Ground-space overlaps and the gap of a 5-state chain with a matrix-product ground state

On an infinite chain with the states |0⟩, |1⟩, |2⟩, |3⟩, |4⟩, Ω has amplitudes ⋯A(s₁)A(s₂)⋯, where
A(0) = [[1,0,0], [0,0,−1], [0,2,1]]
A(1) = [[0,0,1], [0,0,0], [0,0,0]]
A(2) = [[0,1,0], [0,0,0], [1,0,0]]
A(3) = [[1,0,0], [0,0,0], [0,−2,1]]
A(4) = [[0,1,0], [1,0,0], [0,0,0]]
In H = Σhᵢ, each h projects 2 adjacent sites on the kernel of their density matrix in Ω. Bound the bulk gap Δ.

All bounds are rounded outwards (lower ones down, upper ones up). Percentages come from the printed bounds.

The entries of A(s₁)A(s₂) give the 2-site states that occur in Ω:
(1,1): |00⟩ + |03⟩ + |12⟩ + |24⟩ + |30⟩ + |33⟩ + |44⟩
(1,2): |02⟩ + |04⟩ + 2|10⟩ − 2|13⟩ + |32⟩ + |34⟩
(1,3): |01⟩ + |10⟩ + |13⟩ − |20⟩ + |31⟩ − |40⟩
(2,1): −|02⟩ + |40⟩ + |43⟩
(2,2): −2|00⟩ + 2|03⟩ + |42⟩ + |44⟩
(2,3): −|00⟩ − |03⟩ + |41⟩
(3,1): |02⟩ + 2|04⟩ + |20⟩ + |23⟩ + |32⟩ − 2|34⟩
(3,2): 2|00⟩ − 2|03⟩ + |22⟩ + |24⟩ + 2|30⟩ − 2|33⟩
(3,3): −|00⟩ + |03⟩ + |21⟩ + 3|30⟩ + |33⟩
They span 9 of 25 dimensions. Products of length 2 span all 3×3 matrices and 3 sites have exactly 9 zero-energy states. So on any longer stretch those differ only by their end indices, and Ω is the infinite chain's only one.

Lower bounds. Let εₘ be the least nonzero level of m consecutive terms with open ends. Terms more than 1 apart commute, so their products are ≥ 0, and ‖h‖ ≤ 1. Squaring the block and adding its translates, as Knabe did, then gives Δ ≥ (mεₘ − 1)/(m − 1), which no length below makes positive. A semidefinite program also looks for a γ for which H² − γH splits into positive m-term pieces and positive distant products, so Δ ≥ γ.
m | largest matrix | εₘ ≥ | unknowns in the program | γ | seconds
2 | 62 | 0.0918 | 59 | fails (≈ −0.51) | 0.1
3 | 312 | 0.0888 | – | not run | 0.1

The transfer map E(X) = ΣA(s)XA(s)ᵀ is [[2,2,0,0,1], [1,0,0,0,1], [0,0,0,−2,−1], [0,0,−2,0,−1], [1,8,0,0,2]] on X₁₁,X₂₂,X₂₃,X₃₂,X₃₃ and [[0,−1,1,0], [0,2,1,0], [1,0,0,−1], [1,0,0,2]] on X₁₂,X₁₃,X₂₁,X₃₁. From (x + 2)²(x − 1)(x − 2)(x − 5)(x² − x − 3)(x² − 3x + 3) = 0 its top eigenvalue is λ = 5, with left eigenvector L = diag(1, 2, 1) and right R = [[49,0,0], [0,28,−13], [0,−13,91]]. The next in modulus is 2.30, so the correlation length is 1.29.

Inner products of n-site ground states are entries of Eⁿ, here block by block:
E²: [[7,12,0,0,6], [3,10,0,0,3], [−1,−8,4,0,0], [−1,−8,0,4,0], [12,18,0,0,13]]; [[1,−2,−1,−1], [1,4,2,−1], [−1,−1,1,−2], [2,−1,1,4]]
E³: [[32,62,0,0,31], [19,30,0,0,19], [−10,−2,0,−8,−13], [−10,−2,−8,0,−13], [55,128,0,0,56]]; [[−2,−5,−1,−1], [1,7,5,−4], [−1,−1,−2,−5], [5,−4,1,7]]
They fix δ = ‖G_XY G_YZ − G_XYZ‖, where G projects on the zero-energy states of adjacent stretches X, Y, Z. Following Fannes, Nachtergaele and Werner, cover the chain by blocks XY of m terms, s = |X| = |Z| sites apart. Each is at least εₘ(1 − G), and those projectors add up to an operator with gap at least 1 − 2δ. Averaging over the s placements gives Δ ≥ (s/m)εₘ(1 − 2δ):
2+1+2 sites: δ ≤ 0.779, no bound
2+2+2 sites: δ ≤ 0.338, Δ ≥ (2/3)·0.0888·0.324 ≥ 0.0191
Nachtergaele's martingale method instead sorts an excitation by the leftmost site Z at which it leaves the ground space. If YZ has n sites and m terms, X is infinite and δ√n < 1, then Δ ≥ εₘ(1 − δ√n)²/m:
∞+2+1 sites: δ ≤ 0.392, δ√3 ≤ 0.679, Δ ≥ 0.0918·0.321²/2 ≥ 0.00472
∞+3+1 sites: δ ≤ 0.215, δ√4 ≤ 0.43, Δ ≥ 0.0888·0.57²/3 ≥ 0.00961

One site has density matrix [[382,0,0,28,0], [0,91,−13,0,−13], [0,−13,77,0,28], [28,0,0,304,0], [0,−13,28,0,126]]/980. A single mode Σₓe^(ikx)(Oₓ − ⟨O⟩)Ω is orthogonal to Ω, so Δ is at most its energy f/S, where f and S are the Fourier sums over all x of ⟨O₀†HOₓ⟩ and of the connected Cₓ = ⟨O₀†Oₓ⟩. Cₓ and S come from unrounded values. The 9 best distinct bounds from the |s⟩⟨t|, with k the best multiple of π/2 or π/3 for each O:
O | ⟨O⟩ | C₀, C₁, C₂ | f | k | S | Δ ≤
|0⟩⟨0| | 191/490 | 0.238, −0.0283, 0.0270 | 0.192 − 0.00276 cos k | π | 0.409 | 0.477
|0⟩⟨1| | 0 | 13/140, 13/980, 13/2450 | 0.0639 + 0.00826 cos k | 0 | 0.135 | 0.535
|0⟩⟨2| | 0 | 11/140, 31/2450, −1/6125 | 0.0586 − 0.000691 cos k | 0 | 0.0962 | 0.602
|0⟩⟨3| | 1/35 | 379/1225, 129/2450, 3/175 | 0.186 + 0.0288 cos k | 0 | 0.476 | 0.452
|0⟩⟨4| | 0 | 9/70, 13/4900, −1/1225 | 0.094504 + 0.0014090 cos k | π/3 | 0.13563 | 0.702
|3⟩⟨0| | 1/35 | 953/2450, 129/2450, 3/175 | 0.275 + 0.0559 cos k | 0 | 0.555 | 0.597
|3⟩⟨1| | 0 | 13/140, 117/4900, 0.00955 | 0.06910 + 0.005638 cos k | 0 | 0.1717 | 0.436
|3⟩⟨2| | 0 | 11/140, 1/100, 53/4900 | 0.059197 + 0.0088498 cos k | 0 | 0.13447 | 0.507
|3⟩⟨3| | 76/245 | 0.214, −0.0342, 0.0323 | 0.1645 − 0.01449 cos k | π | 0.4190 | 0.428
Optimizing a plane wave of one tensor that replaces the A's on 1, 2, 3 sites (36, 180, 900 parameters, 8 s) gives Δ ≤ 0.0929, 0.0794, 0.0775 at k = π.

So 0.0191 ≤ Δ ≤ 0.0775, a width of 75% of the upper bound. Overlapping blocks reach 25% of the upper bound, and the martingale method 12%.